Weighted clusters for the spin-1/2 XXZ model on the Lieb lattice, Δ = 0.5

Spins 1/2 sit on the infinite Lieb lattice (a square lattice with an extra site on every bond). Its 2D cell has three sites (A, B1, B2), and B1(0,1) is B1 shifted by (0,1) cells. Each cell's four bonds are equivalent, with J = 1: A–B1, A–B1(0,1), A–B2, A–B2(1,0).
H = Σ J (SˣᵢSˣⱼ + SʸᵢSʸⱼ + Δ SᶻᵢSᶻⱼ) counts each bond once, with Δ = 0.5 and ħ = 1. Bound the ground-state energy per site, e.

Bounds are rounded outwards (lower ones down, upper ones up). Unless stated otherwise, gaps and percentages come from the printed numbers.

Let t be the mean of ⟨SˣSˣ + SʸSʸ⟩ over the bonds and z that of ⟨SᶻSᶻ⟩ over the bonds. Then e = (4/3)t + (2/3)z. One bond splits by its total Sᶻ, with levels −0.625, 0.375, 0.125. Term by term, e ≥ −(4/3) × 0.625 > −0.8334.

Any state bounds e from above. These repeat a unit along the given cell vectors, perhaps with commuting or disjoint gates on top, so that interval arithmetic can evaluate them on the infinite lattice.
optimized unit | repeated by | e ≤
three unentangled spins | (1,0) (0,1) | −0.3333
three spins with 4 commuting gates exp(−iθSᶻSᶻ), one a bond, in local axes | (1,0) (0,1) | −0.4150
one 12-site cluster | (2,0) (1,−2) | −0.3994
one 12-site cluster joined by three 4-site gates | (2,0) (1,−2) | −0.4195

For Anderson's cluster bound, spread one cell's total couplings, 4 for t and 2 for z, over the matching terms in a cluster, to make an operator W. Averaged over its symmetry copies, ⟨W⟩ = 3e in the ground state, so e ≥ λ/3 for its lowest eigenvalue λ. The weights can be tuned, and other terms added with weights that cancel over equivalent places, since neither changes that average. These are six of 44 clusters tried with tuned weights, each the best trade-off of bound and simplicity in its size range, except IV, picked as a weaker contrast:
I, A with its four neighbours: A, B1, B2, B1(0,1), B2(1,0)
II, A with its four neighbours and two further sites: A, B1, B1(0,1), B2, B2(1,0), A(1,0), A(−1,0)
III, B1 with its two neighbours and six further sites: B1, A, A(0,−1), B1(0,1), B1(0,−1), B2, B2(1,0), B2(0,−1), B2(1,−1)
IV, A with its four neighbours and four further sites: A, B1, B2, B1(0,1), B2(1,0), A(1,0), A(−1,0), A(0,1), A(0,−1)
V, B1 with its two neighbours and nine further sites: B1, A(0,−1), A, B1(0,−1), B2(0,−1), B2(1,−1), B1(0,1), B2, B2(1,0), A(0,−2), A(1,−1), A(−1,−1)
VI, B1 with its two neighbours and ten further sites: B1, A(0,−1), A, B1(0,−1), B2(0,−1), B2(1,−1), B1(0,1), B2, B2(1,0), A(0,−2), A(1,−1), A(−1,−1), A(0,1)

The table has certified lower bounds on e, with the number of free weights in brackets. The gap is from a row's best bound to the best trial state's energy, relative to that energy's magnitude, 0.4195.
cluster | sites | bonds | equal weights | tuned weights | added pair terms | added four-site terms | gap | seconds
I | 5 | 4 | −0.4521 | none free | none free | none free | 7.8% | <0.1
II | 7 | 6 | −0.5087 | −0.4466 (4) | −0.4456 (6) | −0.4456 (14) | 6.2% | 0.4
III | 9 | 8 | −0.4441 | −0.4390 (4) | −0.4341 (8) | −0.4338 (27) | 3.4% | 1
IV | 9 | 8 | −0.5220 | −0.4418 (2) | none free | none free | 5.3% | 0.7
V | 12 | 11 | −0.4914 | −0.4356 (14) | −0.4299 (54) | not run | 2.5% | 12
VI | 13 | 12 | −0.4997 | −0.4349 (16) | −0.4287 (68) | not run | 2.2% | 40
On VI, tuned weights close 81% of the gap from −0.4997 and added pair terms 7.7%.

Number the sites of V from 1 to 12. Each row's terms share its weight evenly.
for | terms | equal weight | mean in a ground state of that W | tuned weight
t | 1–2 | 4/11 | −0.350 | 0.95
t | 1–3 | 4/11 | −0.215 | 0.78
t | 2–4 | 4/11 | −0.188 | 0.54
t | 2–5, 2–6 | 8/11 | −0.188 | 1.07
t | 3–7 | 4/11 | −0.319 | 0.21
t | 3–8, 3–9 | 8/11 | −0.319 | 0.42
t | 4–10 | 4/11 | −0.454 | 0.01
t | 5–12, 6–11 | 8/11 | −0.454 | 0.02
z | 1–2 | 2/11 | −0.134 | 0.09
z | 1–3 | 2/11 | −0.051 | −0.11
z | 2–4 | 2/11 | −0.057 | 0.32
z | 2–5, 2–6 | 4/11 | −0.057 | 0.64
z | 3–7 | 2/11 | −0.074 | 0.25
z | 3–8, 3–9 | 4/11 | −0.074 | 0.49
z | 4–10 | 2/11 | −0.212 | 0.11
z | 5–12, 6–11 | 4/11 | −0.212 | 0.21
Equal weights let t be −0.454 on 5–12 but −0.188 on the equivalent 2–5. Tuning gives these two terms the weights 0.010 and 0.54, and both means become −0.291 in a mixture of the tuned W's lowest states. For total Sᶻ = 0, 1, 2, 3, 4, W's lowest levels are −1.3067, −1.3072, −1.2959, −1.2400, −1.1003, and no other sector goes below the least of them. With these rounded weights, interval Cholesky factorization proves W ≥ −1.3072, so e ≥ −0.4358. The table's −0.4356 comes from a separate certificate, with the weights tuned to seven decimals.

That optimum still tells apart operators that the lattice makes equivalent. Added terms equalize the sets (a), (b) and (c) in turn, each the best of up to four tried, using nine of the 40 further free weights.
set | added terms | mean just before its turn | weight
(a) | SˣSˣ + SʸSʸ on 1–11, 1–12 | −0.212 | −0.12
(a) | SˣSˣ + SʸSʸ on 2–8, 2–9 | −0.195 | 0.41
(a) | SˣSˣ + SʸSʸ on 3–5, 3–6 | −0.201 | −0.06
(a) | SˣSˣ + SʸSʸ on 4–11, 4–12 | −0.229 | −0.07
(a) | SˣSˣ + SʸSʸ on 5–10, 6–10 | −0.228 | −0.1
(a) | SˣSˣ + SʸSʸ on 8–12, 9–11 | −0.259 | −0.06
(b) | SˣSˣ + SʸSʸ on 1–10 | −0.218 | −0.07
(b) | SˣSˣ + SʸSʸ on 2–7 | −0.191 | 0.2
(b) | SˣSˣ + SʸSʸ on 3–4 | −0.209 | 0
(b) | SˣSˣ + SʸSʸ on 5–11, 6–12 | −0.236 | −0.13
(c) | SˣSˣ + SʸSʸ on 3–11, 3–12 | 0.184 | −0.02
(c) | SˣSˣ + SʸSʸ on 10–11, 10–12 | 0.220 | 0.02
The 16 earlier weights are now 0.7, 0.03, 0.85, 1.69, 0.01, 0.02, 0.22, 0.48, 0.57, 0.11, 0.5, 0.99, 0.05, 0.08, −0.08, −0.22. With this rounding, W ≥ −1.2960, so e ≥ −0.4320, a gain of 0.0038. With unrounded weights, the three steps bring 53%, 43% and 4% of the gain. The table's −0.4299 comes from a separate certificate, with all 54 free weights tuned to seven decimals.

The best lower bound is the table's entry for VI with added pair terms, whose certificate isn't printed. So −0.4287 ≤ e ≤ −0.4195, which is 0.0862 to 0.0954 below the unentangled state's −0.3333. Quantum Monte Carlo on 972 sites at temperature 1/40 gives an uncertified −0.4215 ± 0.0001, 78% of the way from the lower bound to the upper.
uncertified mean | optimum of cluster VI | best trial state | difference × coefficient in e
t | −0.2865 | −0.2785 | 0.0107
z | −0.0700 | −0.0723 | −0.0015
The last column adds up to 0.0092, which is cluster VI's gap.

Retuning cluster V, without added terms, at other values of Δ gives these bounds, beside its uncertified means:
Δ | e ≥ | t | z
−0.1 | −0.3839 | −0.29 | −0.06
0.1 | −0.3999 | −0.29 | −0.06
0.3 | −0.4172 | −0.29 | −0.07
0.7 | −0.4558 | −0.29 | −0.08
0.9 | −0.4787 | −0.28 | −0.09
1.3 | −0.5564 | −0.18 | −0.18
Used as a trial state at another Δ, the original ground state has energy e + ((4/3)z)(Δ − 0.5), which can't be below that row's bound. Since e ≤ −0.4195, Δ = 0.9 gives z ≥ (−0.4787 + 0.4195)/(8/15) ≥ −0.111 and Δ = −0.1 gives z ≤ (−0.3839 + 0.4195)/(−0.8) ≤ −0.044.